The three lowest ¹S levels of Be²⁺, with all forces screened at κ = 0.04

Two electrons move in continuous space around a fixed nucleus of charge 4. In atomic units,
H = p₁²/2 + p₂²/2 − 4exp(−0.04r₁)/r₁ − 4exp(−0.04r₂)/r₂ + exp(−0.04r₁₂)/r₁₂.
The ¹S sector has L = 0, even parity and symmetry in the positions of 1 and 2. Its continuum starts at E∞, the screened 1s energy of Be³⁺. Enclose its lowest levels E₁ ≤ E₂ ≤ E₃, relative to the binding energies Bₖ = E∞ − Eₖ, taking the bound on E₄ from a homotopy.

Bounds and the final ranges are rounded outwards (lower ends down, upper ends up), but Ritz values along the path to the nearest. Gaps, shortfalls and margins come from the printed numbers, unless stated otherwise.

The start. Dropping exp(−0.04r₁₂)/r₁₂ leaves H(0), two electrons in −4exp(−0.04r)/r. Counting nodes in interval arithmetic gives −7.84119211 ≤ E∞ ≤ −7.84119210. Every other orbital lies above −1.9, and twice that exceeds E∞, so below E∞ one electron stays in 1s. Screening raises a level by between 0 and 0.16:
orbital | Coulomb | screened ≥ | Coulomb + 0.16
1s | −8.000000 | −7.841193 | −7.840000
2s | −2.000000 | −1.844714 | −1.840000
3s | −0.888889 | −0.739198 | −0.728889
4s | −0.500000 | −0.357702 | −0.340000
5s | −0.320000 | −0.186589 | −0.160000
6s | −0.222222 | −0.098832 | −0.062222
7s | −0.163265 | −0.050730 | −0.003265
Adding E∞, the lowest ¹S levels of H(0) are at least −15.6824 (1s²), −9.6860 (1s2s), −8.5804 (1s3s), −8.1989 (1s4s), −8.0278 (1s5s), −7.9401 (1s6s) and −7.8920 (1s7s).

The homotopy. H(t) = H(0) + t exp(−0.04r₁₂)/r₁₂ increases with t, so a lower bound on a level holds for all later t. Each step picks a t at which level j is still under the known bound ρ on level j + 1, and bounds level j by Temple's inequality, Eⱼ ≥ ⟨H⟩ − σ²/(ρ − ⟨H⟩), for a function of 99 terms with variance σ². It starts from H(0)'s level 7, and rounds each bound down:
t | known | ⟨H(t)⟩ | σ² | new
0.725 | E₇ ≥ −7.892 | −7.89604 | 1.558e-5 | E₆ ≥ −7.8999
1 | E₆ ≥ −7.8999 | −7.93006 | 3.86e-5 | E₅ ≥ −7.9314
1 | E₅ ≥ −7.9314 | −8.01649 | 9.12e-4 | E₄ ≥ −8.0273
So the index falls from 7 to 4, and that level's Ritz value at t = 1 is −8.0266.

The lowest Ritz values along the path, in the homotopy's space of 99 terms:
t | E₁ | E₂ | E₃ | E₄ | E₅
0 | −15.6824 | −9.6859 | −8.5804 | −8.1989 | −8.0278
0.25 | −15.0771 | −9.4711 | −8.4881 | −8.1505 | −7.9999
0.5 | −14.4914 | −9.2704 | −8.4020 | −8.1056 | −7.9744
0.75 | −13.9250 | −9.0836 | −8.3220 | −8.0643 | −7.9511
1 | −13.3777 | −8.9105 | −8.2483 | −8.0266 | −7.9301

Temple and Lehmann. Take the bound on E₄ as ρ = −8.0273. No level lies between E₃ and ρ, so (H − E₃)(H + 8.0273) ≥ 0. Any ψ with ⟨H⟩ < −8.0273 and variance σ² then gives E₃ ≥ ⟨H⟩ − σ²/(−8.0273 − ⟨H⟩). Temple's bound uses the third Rayleigh–Ritz function, and Lehmann's the function that maximizes the right-hand side, among
ψ = P(Ω) exp(−4r₁ − 1.3r₂) + P(Ω − 2) exp(−6r₁ − 6r₂) + (1 ↔ 2),
where each P(n) is any polynomial of degree n in r₁, r₂, r₁₂ (absent for n < 0). The table gives the Ritz upper bound, that function's variance, the two lower bounds, and the gap from Lehmann to Ritz.
Ω | terms | Ritz | σ² | Temple | Lehmann | gap/B₃ | seconds
1 | 4 | −0.63 | 107 | – | – | – | 0.03
2 | 11 | −8.172 | 1.11 | −15.9 | −8.95 | 1.9 | 0.09
3 | 23 | −8.243 | 0.0643 | −8.55 | −8.303 | 0.15 | 0.2
4 | 42 | −8.2480 | 0.0114 | −8.300 | −8.2546 | 0.016 | 0.3
5 | 69 | −8.24830 | 4.49e-4 | −8.2504 | −8.24896 | 0.0016 | 0.8
6 | 106 | −8.248314 | 7.33e-5 | −8.24865 | −8.248409 | 2.3e-4 | 2
7 | 154 | −8.248314 | 1.09e-5 | −8.248364 | −8.248337 | 5.6e-5 | 5
Up to Ω = 1 the Ritz value exceeds −8.0273, so no lower bound is given. At Ω = 3, by the unrounded values, Lehmann gives up about 7.4e-4 in ⟨H⟩ to cut σ² from 0.0643 to 0.0127. Interval arithmetic certifies −8.248337 ≤ E₃ ≤ −8.248314, and the upper bound gives the scale B₃ ≈ 0.4071.

A certificate of 10 terms:
ψ = (1 − 2.04r₂ + 0.359r₂² − 0.123r₂r₁₂ + 0.0471r₂²r₁₂ + 0.072r₂⁴) exp(−4r₁ − 1.3r₂) + (0.288 + 0.535r₁₂ + 4.24r₂r₁₂ − 0.745r₁₂²) exp(−6r₁ − 6r₂) + (1 ↔ 2)
has ⟨H⟩ ≈ −8.2475 and σ² ≈ 0.00713. Subtracting 0.00713/0.2202 gives E₃ ≥ −8.280, which is 0.078 B₃ short of the upper bound. Refitting without each term in turn, with unrounded coefficients, multiplies the shortfall by 6.3, 4.7, 1.5, 1.9, 1.6, 17, 3.4, 2.1, 2.6, 1.5.

Where the slack in E₃ is. By quadrature, each range of the larger distance holds these shares of the Ritz function's probability and variance:
max(r₁, r₂) | probability at Ω = 6 | σ² at Ω = 3 | σ² at Ω = 6
below 0.1 | < 0.1% | 28.1% | 38.2%
0.1 to 0.7 | 1.5% | 52.6% | 40.2%
0.7 to 4 | 35.8% | 16.2% | 17.1%
4 to 10 | 62.6% | 3.1% | 4.4%
above 10 | 0.1% | < 0.1% | 0.1%

Level 2. The lower bound on E₃, rounded down, now serves as ρ = −8.249, with
ψ = P(Ω) exp(−4r₁ − 2.5r₂) + P(Ω − 2) exp(−6r₁ − 6r₂) + (1 ↔ 2).
Ω | terms | Ritz | σ² | Temple | Lehmann | gap/B₂ | seconds
1 | 4 | −8.311 | 6.27 | −110 | −13.6 | 4.9 | 0.05
2 | 11 | −8.859 | 1.20 | −10.9 | −9.12 | 0.24 | 0.1
3 | 23 | −8.905 | 0.168 | −9.17 | −8.927 | 0.021 | 0.3
4 | 42 | −8.9101 | 0.0153 | −8.934 | −8.9121 | 0.0019 | 0.5
5 | 69 | −8.91045 | 0.00138 | −8.9126 | −8.91072 | 2.5e-4 | 1
6 | 106 | −8.910474 | 1.033e-4 | −8.91064 | −8.910520 | 4.3e-5 | 2
7 | 154 | −8.9104758 | 1.91e-5 | −8.910505 | −8.910489 | 1.2e-5 | 4
At Ω = 2, by the unrounded values, Lehmann gives up about 0.030 in ⟨H⟩ to cut σ² from 1.20 to 0.168. So −8.910489 ≤ E₂ ≤ −8.9104758, and the upper bound gives the scale B₂ ≈ 1.069.

A certificate of 9 terms:
ψ = (r₂ − 0.099r₁ + 0.19r₁₂ − 2.1r₂² − 0.31r₂r₁₂ + 0.88r₂³ − 0.5r₂⁴) exp(−4r₁ − 2.5r₂) + (0.5 + 1.3r₂) exp(−6r₁ − 6r₂) + (1 ↔ 2)
has ⟨H⟩ ≈ −8.9077 and σ² ≈ 0.0391. Subtracting 0.0391/0.6587 gives E₂ ≥ −8.968, which is 0.054 B₂ short of the upper bound. Refitted without each term in turn, the shortfall grows by factors of 5.2, 1.5, 6.0, 4.9, 3.6, 1.7, 2.7, 15, 3.5.

What mattered for E₂. With the space at Ω = 6 restricted in one way at a time, the unrounded bounds lie this far from the unrounded Ritz value at Ω = 7, in units of B₂:
restriction | terms | Ritz above | Lehmann below
full space | 106 | 8.6e-7 | 4.1e-5
without exp(−6r₁ − 6r₂) | 84 | 5.8e-6 | 7.8e-4
no r₁₂ in P | 37 | 0.0039 | 0.078
even powers of r₁₂ in P | 64 | 3.2e-4 | 0.062
P linear in r₁₂ | 64 | 8.2e-5 | 0.013
P quadratic in r₁₂ | 83 | 3.6e-6 | 8.0e-4

Level 1. The lower bound on E₂, rounded down, now serves as ρ = −8.92, with
ψ = P(Ω) exp(−4r₁ − 4r₂) + P(Ω − 2) exp(−8.8r₁ − 8.8r₂) + (1 ↔ 2).
Ω | terms | Ritz | σ² | Temple | Lehmann | gap/B₁ | seconds
0 | 1 | −13.2 | 4.42 | −14.3 | −14.3 | 0.20 | 0.03
1 | 3 | −13.365 | 0.689 | −13.53 | −13.441 | 0.014 | 0.04
2 | 8 | −13.3772 | 0.0781 | −13.395 | −13.3869 | 0.0018 | 0.1
3 | 16 | −13.3776 | 0.0174 | −13.3816 | −13.3800 | 4.3e-4 | 0.2
5 | 47 | −13.377706 | 5.57e-4 | −13.37784 | −13.377783 | 1.4e-5 | 0.8
7 | 104 | −13.3777081 | 1.98e-5 | −13.3777126 | −13.3777106 | 4.5e-7 | 3
So −13.3777106 ≤ E₁ ≤ −13.3777081, and the upper bound gives the scale B₁ ≈ 5.537.

A certificate of 8 terms:
ψ = (1 + 0.39r₁₂ + 0.83r₂² − 0.37r₁r₂ + 0.68r₂r₁₂ − 0.4r₁₂² − 0.57r₂²r₁₂ + 0.15r₁₂³) exp(−4r₁ − 4r₂) + (1 ↔ 2)
has ⟨H⟩ ≈ −13.37560 and σ² ≈ 0.0303. Subtracting 0.0303/4.4556 gives E₁ ≥ −13.3825, which is 8.7e-4 B₁ short of the upper bound. Refitted without each term in turn, the shortfall grows by factors of 500, 24, 8.2, 3.9, 3.2, 6.0, 1.8, 2.1.

Uncertified moments of three trial functions for E₁, where a cusp is the mean logarithmic slope of ψ at contact:
function | Ritz, Ω = 2 | Lehmann, Ω = 2 | Ritz, Ω = 7
⟨r₁⟩ = ⟨r₂⟩ | 0.4144 | 0.4150 | 0.4143
⟨r₁₂⟩ | 0.6188 | 0.6183 | 0.6188
⟨1/r₁₂⟩ | 2.191 | 2.189 | 2.191
cusp in r₁ (Kato's value: −4) | −3.998 | −4.006 | −4.000
cusp in r₁₂ (Kato's value: 0.5) | 0.396 | 0.454 | 0.498

What the starting level buys:
start at t = 0 | steps in t | E₄ ≥ | margin over E₃'s upper bound, in B₃
E₄ ≥ −8.1989 | none | −8.1989 | 0.12
E₅ ≥ −8.0278 | 0.93 | −8.0455 | 0.50
E₆ ≥ −7.9401 | 0.815, 1 | −8.0277 | 0.54
E₇ ≥ −7.892 | 0.725, 1, 1 | −8.0273 | 0.54

What follows. One unit of energy is about 27.211 eV, and the approximate values come from the lower ends. The last 2 columns show how far each lower bound falls short of the best upper one, divided by that level's scale.
k | Bₖ | ≈ Bₖ in eV | H(0) | Lehmann
1 | 5.5365159 to 5.5365185 | 151 | 0.42 | 4.5e-7
2 | 1.0692836 to 1.0692969 | 29.1 | 0.73 | 1.2e-5
3 | 0.407121 to 0.407145 | 11.1 | 0.82 | 5.6e-5
The fourth ¹S level is bound by at most 0.19.